Weighted clusters for the spin-1/2 Heisenberg model on the stacked maple-leaf lattice, J = (1, 0.5, 1, 1)

Spins 1/2 sit on the infinite stacked maple-leaf lattice (identical layers directly above each other). Its 3D cell has six sites (A1 to A6), and A4(0,−1,0) is A4 shifted by (0,−1,0) cells. Each cell's 21 bonds form four symmetry classes:
class 1, J₁ = 1: A1–A2, A1–A5, A2–A5, A3–A4, A3–A6, A4–A6 (in a layer, making triangles)
class 2, J₂ = 0.5: A1–A4(0,−1,0), A2–A6, A3–A5(−1,0,0) (in a layer, making dimers)
class 3, J₃ = 1: A1–A3(1,0,0), A1–A6(0,−1,0), A2–A3, A2–A4(0,−1,0), A4–A5(−1,0,0), A5–A6 (in a layer, making hexagons)
class 4, J₄ = 1: A1–A1(0,0,1), A2–A2(0,0,1), A3–A3(0,0,1), A4–A4(0,0,1), A5–A5(0,0,1), A6–A6(0,0,1) (between layers, making chains)
H = Σ J Sᵢ·Sⱼ counts each bond once, with ħ = 1. Bound the ground-state energy per site, e.

Bounds are rounded outwards (lower ones down, upper ones up). Unless stated otherwise, gaps and percentages come from the printed numbers.

Let c₁, c₂, c₃, c₄ be the means of ⟨S·S⟩ over each class. Then e = c₁ + 0.25 c₂ + c₃ + c₄. Adding angular momenta shows 2c₁ + 2c₃ + 2c₄ ≥ −2 on a six-arm star (A1, A2, A5, A1(0,0,1), A1(0,0,−1), A3(1,0,0), A6(0,−1,0)) and 2c₁ + c₂ + 2c₃ + 2c₄ ≥ −9/4 on a seven-arm star (A1, A2, A5, A1(0,0,1), A1(0,0,−1), A3(1,0,0), A4(0,−1,0), A6(0,−1,0)). Multiplying by 0.25 and 0.25 and summing gives e ≥ −1.0625.

Any state bounds e from above. These repeat a unit along the given cell vectors, perhaps with commuting or disjoint gates on top, so that interval arithmetic can evaluate them on the infinite lattice.
optimized unit | repeated by | e ≤
24 unentangled spins | (1,2,0) (1,0,1) (0,0,2) | −0.5875
24 spins with 84 commuting gates exp(−iθSᶻSᶻ), one a bond, in local axes | (1,2,0) (1,0,1) (0,0,2) | −0.7269
two 12-site clusters | (1,2,0) (1,0,1) (0,0,2) | −0.6764
two 12-site clusters joined by six 4-site gates | (1,2,0) (1,0,1) (0,0,2) | −0.7197

For Anderson's cluster bound, spread one cell's total couplings, 6 for c₁, 1.5 for c₂, 6 for c₃ and 6 for c₄, over the matching terms in a cluster, to make an operator W. Averaged over its symmetry copies, ⟨W⟩ = 6e in the ground state, so e ≥ λ/6 for its lowest eigenvalue λ. The weights can be tuned, and other terms added with weights that cancel over equivalent places, since neither changes that average. These are six of 50 clusters tried with tuned weights, each the best trade-off of bound and simplicity in its size range, except IV, picked as a weaker contrast:
I, A1 with six of its seven neighbours: A1, A3(1,0,0), A5, A2, A6(0,−1,0), A1(0,0,1), A1(0,0,−1)
II, A1 with its seven neighbours and one further site: A1, A3(1,0,0), A5, A2, A4(0,−1,0), A6(0,−1,0), A2(1,0,0), A1(0,0,1), A1(0,0,−1)
III, a class-1 triangle with eight of its twelve neighbours: A1, A2, A5, A3(1,0,0), A4(0,−1,0), A6, A6(0,−1,0), A1(0,0,1), A1(0,0,−1), A2(0,0,1), A2(0,0,−1)
IV, a square with eight of its 16 neighbours: A1, A1(0,0,1), A4(0,−1,1), A4(0,−1,0), A2, A2(0,0,1), A6(0,−1,0), A6(0,−1,1), A5, A3(0,−1,0), A5(0,0,1), A3(0,−1,1)
V, a class-1 bond with its ten neighbours and one further site: A1, A2, A4(0,−1,0), A5, A6(0,−1,0), A3(1,0,0), A6, A3, A1(0,0,1), A1(0,0,−1), A2(0,0,1), A2(0,0,−1), A4
VI, a class-2 bond with its ten neighbours and four further sites: A1, A4(0,−1,0), A2, A6(0,−1,0), A5, A3(0,−1,0), A3(1,0,0), A5(−1,−1,0), A1(0,0,1), A1(0,0,−1), A4(0,−1,1), A4(0,−1,−1), A2(0,0,1), A2(0,0,−1), A6(0,−1,1), A6(0,−1,−1)

The table has certified lower bounds on e, with the number of free weights in brackets. The gap is from a row's best bound to the best trial state's energy, relative to that energy's magnitude, 0.7269.
cluster | sites | bonds by class | equal weights | tuned weights | added pair terms | added four-site terms | gap | seconds
I | 7 | 3+1+2+2 | −1.0372 | −0.8794 (3) | −0.8680 (5) | none free | 19% | <0.1
II | 9 | 4+2+4+2 | −1.1230 | −0.8680 (7) | −0.8651 (12) | −0.8627 (18) | 19% | 0.5
III | 11 | 6+3+4+4 | −1.1091 | −0.8664 (10) | −0.8574 (22) | −0.8547 (145) | 18% | 31
IV | 12 | 12+2+4+6 | −1.1534 | −1.0529 (4) | −1.0527 (6) | −1.0515 (24) | 45% | 0.5
V | 13 | 9+3+5+4 | −1.0315 | −0.8561 (14) | −0.8518 (34) | not run | 17% | 7
VI | 16 | 10+5+8+8 | −0.9752 | −0.8561 (8) | −0.8514 (17) | not run | 17% | 16
On VI, tuned weights close 48% of the gap from −0.9752 and added pair terms 1.9%. The 11 sites of III beat the 12 of IV by 0.1968.

Number the sites of V from 1 to 13. Each row's terms share its weight evenly.
for | terms | equal weight | mean in a ground state of that W | tuned weight
c₁ | 1–2 | 2/3 | −0.196 | 2.41
c₁ | 1–4 | 2/3 | −0.023 | 1.78
c₁ | 2–4 | 2/3 | −0.024 | 1.4
c₁ | 3–5 | 2/3 | −0.562 | 0.26
c₁ | 7–8 | 2/3 | −0.047 | 0.18
c₁ | 7–13 | 2/3 | −0.004 | 0.01
c₁ | 8–13 | 2/3 | −0.616 | 0
c₁ | 9–11, 10–12 | 4/3 | −0.453 | −0.04
c₂ | 1–3 | 0.5 | 0.192 | 0.87
c₂ | 2–7 | 0.5 | 0.022 | 0.29
c₂ | 4–6 | 0.5 | −0.082 | 0.34
c₃ | 1–5 | 1.2 | −0.277 | 1.64
c₃ | 1–6 | 1.2 | −0.333 | 1.63
c₃ | 2–3 | 1.2 | −0.313 | 1.39
c₃ | 2–8 | 1.2 | −0.261 | 1.3
c₃ | 4–7 | 1.2 | −0.728 | 0.04
c₄ | 1–9, 1–10 | 3 | −0.394 | 3.34
c₄ | 2–11, 2–12 | 3 | −0.397 | 2.66
Equal weights let c₁ be −0.616 on 8–13 but −0.004 on the equivalent 7–13. Tuning gives these two terms the weights 0 and 0.010, and both means become −0.168 in a mixture of the tuned W's lowest states. For total Sᶻ = 1/2, 3/2, 5/2, 7/2, 9/2, W's lowest levels are −5.1375, −5.1375, −5.1374, −5.1086, −5.0396, and no other sector goes below the least of them. With these rounded weights, interval Cholesky factorization proves W ≥ −5.1376, so e ≥ −0.8563. The table's −0.8561 comes from a separate certificate, with the weights tuned to seven decimals.

That optimum still tells apart operators that the lattice makes equivalent. Added terms equalize the sets (a), (b) and (c) in turn, each the best of up to four tried, using seven of the 20 further free weights.
set | added terms | mean just before its turn | weight
(a) | S·S on 1–7 | 0.164 | 0.07
(a) | S·S on 2–6 | 0.169 | 0.41
(a) | S·S on 2–13 | 0.140 | −0.83
(a) | S·S on 3–4 | 0.183 | 0.35
(b) | S·S on 1–8 | 0.090 | 0.28
(b) | S·S on 4–5 | 0.087 | 0.1
(b) | S·S on 4–13 | 0.032 | −0.38
(c) | S·S on 6–11, 6–12 | −0.222 | 0.09
(c) | S·S on 7–9, 7–10 | −0.224 | 0.04
(c) | S·S on 11–13, 12–13 | −0.246 | −0.13
The 18 earlier weights are now 2.67, 1.57, 1.69, 0.13, 0.04, −0.01, −0.1, 0.01, 0.98, 0.09, 0.43, 1.36, 1.37, 1.66, 1.59, 0.02, 2.75, 3.25. With this rounding, W ≥ −5.1189, so e ≥ −0.8532, a gain of 0.0031. With unrounded weights, the three steps bring 36%, 56% and 8% of the gain. The table's −0.8518 comes from a separate certificate, with all 34 free weights tuned to seven decimals.

The best lower bound is the table's entry for VI with added pair terms, whose certificate isn't printed. So −0.8514 ≤ e ≤ −0.7269, which is 0.1394 to 0.2639 below the unentangled state's −0.5875. Diagonalizing 18 sites with periods (1,1,−1) (1,0,1) (0,1,1) gives an uncertified −0.7008, which the upper bound rules out for the infinite lattice.
uncertified mean | optimum of cluster VI | best trial state | difference × coefficient in e
c₁ | −0.1652 | −0.1396 | 0.0256
c₂ | 0.0554 | 0.0629 | 0.0019
c₃ | −0.3448 | −0.2920 | 0.0528
c₄ | −0.3552 | −0.3110 | 0.0442
The last column adds up to 0.1245, which is cluster VI's gap.

Retuning cluster V, without added terms, at other values of J₄ gives these bounds, beside its uncertified means:
J₄ | e ≥ | c₁ | c₂ | c₃ | c₄
0.25 | −0.6392 | −0.18 | 0.07 | −0.43 | −0.19
0.5 | −0.6968 | −0.18 | 0.07 | −0.40 | −0.27
0.75 | −0.7706 | −0.17 | 0.07 | −0.37 | −0.32
1.25 | −0.9501 | −0.16 | 0.05 | −0.31 | −0.39
1.5 | −1.0505 | −0.15 | 0.04 | −0.29 | −0.41
2 | −1.2642 | −0.14 | 0.02 | −0.25 | −0.44
Used as a trial state at another J₄, the original ground state has energy e + (c₄)(J₄ − 1), which can't be below that row's bound. Since e ≤ −0.7269, J₄ = 2 gives c₄ ≥ (−1.2642 + 0.7269)/1 ≥ −0.538 and J₄ = 0.25 gives c₄ ≤ (−0.6392 + 0.7269)/(−0.75) ≤ −0.116.